The 3pσ level of NeH¹⁰⁺ at R = 2.5 bohr

An electron in ℝ³ has H = −½Δ − 10/r_A − 1/r_B in atomic units, with A and B fixed 2.5 apart. In ξ = (r_A+r_B)/2.5 and η = (r_B−r_A)/2.5, 3pσ has axial angular momentum m = 0, one node in ξ and one node in η. We enclose the 3pσ eigenvalue E.

Bounds are rounded outwards (lower ones down, upper ones up). Gaps and percentages come from the printed numbers, unless stated otherwise.

At R = 0 the level is the 3p state of charge 11, at −121/18. 2sσ and 3pσ never cross, so at large R they end at −25/2 (n = 2 on A) and −50/9 (n = 3 on A), 3pσ with parabolic numbers n₁ = 1, n₂ = 1. The multipole series −50/9 − 1/R + 9/(25R³) estimates −5.9325, without proof.

With E = −(8/25)p², 2r_Ar_B(H−E) splits into
X = −∂(ξ²−1)∂ + p²(ξ²−1) − 27.5ξ on ξ > 1 and Y = −∂(1−η²)∂ + p²(1−η²) − 22.5η on |η| < 1.
Let α be X's second eigenvalue, and β Y's second. Both grow with p, and they cancel at the p of 3pσ. So any p and λ with α ≥ λ ≥ −β prove E ≥ −(8/25)p², and the reverse inequalities prove the reverse.

For a lower bound take p = 4.32 and λ = −6.2, and put ν = 27.5/2p = 1375/432 and x = 8.64(ξ−1). Expand in Laguerre functions, f = e^(−x/2) Σ cₖLₖ(x). X is the diagonal 17.28(k+1/2) − ν(ν−1) − 27.5, plus D†D with D = x d/dx + x/2 − 943/432. D†D is a sum of squares that link neighbouring k. Dropping the squares that reach k ≥ 3 can only lower X + 6.2. It leaves a diagonal tail ≥ 32.2 and this form, exact in the proof and rounded here:
−19.61c₀² − 2.328c₁² + 14.95c₂² + (2.183c₀ + c₁)² + (1.183c₁ + 2c₂)².
Gaussian elimination, here and below on the exact form, gives the pivots −14.8 (c₀), 0.392 (c₁), 4.69 (c₂). Each negative one counts an eigenvalue under λ, and with one negative pivot, α ≥ −6.2.

On series Σ (2l+1)uₗPₗ(η) of Legendre polynomials, Y − 6.2 has the form Σ [(2l+1)(l²+l−28.7)uₗ² + 22.5(l+1)(uₗ−uₗ₊₁)² + 18.6624(l+1)(l+2)(uₗ−uₗ₊₂)²/(2l+3)]. Dropping the squares that reach l ≥ 9 leaves a tail ≥ 61.3 and this symmetric 9×9 band matrix:
l | diagonal | to l+1 | to l+2 | pivot
0 | 6.242 | −22.5 | −12.44 | 6.24
1 | 9.795 | −45 | −22.39 | −71.3
2 | 43.43 | −67.5 | −31.99 | 132
3 | 104.5 | −90 | −41.47 | 99.8
4 | 207.1 | −112.5 | −50.90 | 100
5 | 363.6 | −135 | −60.29 | 110
6 | 586.0 | −157.5 | −69.67 | 146
7 | 807.3 | −180 | – | 256
8 | 985.8 | – | – | 573
With one negative pivot, β ≥ 6.2 and E ≥ −(8/25)(4.32)² ≥ −5.972.

For an upper bound keep every square, but set the coefficients with k ≥ 3 or l ≥ 9 to zero, which can only raise α and β. At p = 4.3, λ = −6.2 and ν = 275/86, X + 6.2 gives
−19.73c₀² − 2.527c₁² + 14.67c₂² + (2.198c₀ + c₁)² + (1.198c₁ + 2c₂)² + (0.1977c₂)²,
with pivots −14.9 (c₀), 0.231 (c₁), −6.11 (c₂), so α < −6.2. Y − 6.2 gives Σ [(2l+1)(l²+l−28.7)uₗ² + 22.5(l+1)(uₗ−uₗ₊₁)² + 18.49(l+1)(l+2)(uₗ−uₗ₊₂)²/(2l+3)]:
l | diagonal | to l+1 | to l+2 | pivot
0 | 6.127 | −22.5 | −12.33 | 6.13
1 | 9.588 | −45 | −22.19 | −73.0
2 | 43.02 | −67.5 | −31.70 | 130
3 | 103.9 | −90 | −41.09 | 98.2
4 | 206.3 | −112.5 | −50.43 | 97.2
5 | 362.6 | −135 | −59.74 | 101
6 | 584.9 | −157.5 | −69.03 | 99.9
7 | 885.0 | −180 | – | 36.6
8 | 1275 | – | – | −2654
With 2 negative pivots, β < 6.2 and E < −5.916.

Keeping N Laguerre and L Legendre terms, and tuning p, gives these bounds on E. The spreads are the distances between the two bounds on α, and on β, at the true p.
N | L | α spread | β spread | lower | upper | gap/(−E) | time
0 | 0 | – | – | −21.5 | none | – | 5 ms
3 | 3 | 0.0006 | 30 | −13.8 | −3.8 | 168% | 8 ms
3 | 5 | 0.0006 | 7 | −6.93 | −5.43 | 25% | 7 ms
3 | 7 | 0.0006 | 1 | −6.15 | −5.90 | 4.2% | 8 ms
3 | 9 | 0.0006 | 0.02 | −5.9409 | −5.9355 | 0.091% | 8 ms
3 | 11 | 0.0006 | 0.0002 | −5.93623 | −5.93606 | 0.0029% | 9 ms
4 | 13 | 2×10⁻⁶ | 5×10⁻⁷ | −5.93609744 | −5.93609689 | 9.3×10⁻⁶% | 8 ms
The first row, with no squares, solves 6p + 13.75/p − 189.0625/p² = 48. With long cuts but one whole group of squares omitted, the bound is −13.7 without 22.5(1−η) (131% too low), −10.2 without p²(1−η²) (72% too low) and −6.43 without D†D (8.3% too low). The estimate −5.9325 was 0.061% too high.

Uncertified, the eigenfunctions of X and Y for 3pσ have ⟨ξ⟩ = 1.371, ⟨ξ²⟩ = 1.969, ⟨η⟩ = 0.671 and ⟨η²⟩ = 0.503. So ⟨1/r_A⟩ = (4/5)(1.371 + 0.671)/(1.969 − 0.503) = 1.11, ⟨1/r_B⟩ = (4/5)(1.371 − 0.671)/(1.969 − 0.503) = 0.382. Their unrounded values give ⟨−½Δ⟩ = 5.59 and, by the virial theorem, dE/dR = 0.14.

Changing B's charge at R = 2.5, cuts that reach a gap of 0.01% before rounding give:
Z_B | p | N | L | E
0 | 4.2 | 3 | 10 | [−5.5561, −5.5555]
0.25 | 4.2 | 3 | 10 | [−5.6509, −5.6503]
0.5 | 4.2 | 3 | 10 | [−5.7459, −5.7453]
0.75 | 4.3 | 3 | 10 | [−5.8412, −5.8405]
1 | 4.3 | 3 | 11 | [−5.9363, −5.9360]
1.25 | 4.3 | 3 | 11 | [−6.0320, −6.0317]
1.5 | 4.4 | 3 | 11 | [−6.1280, −6.1275]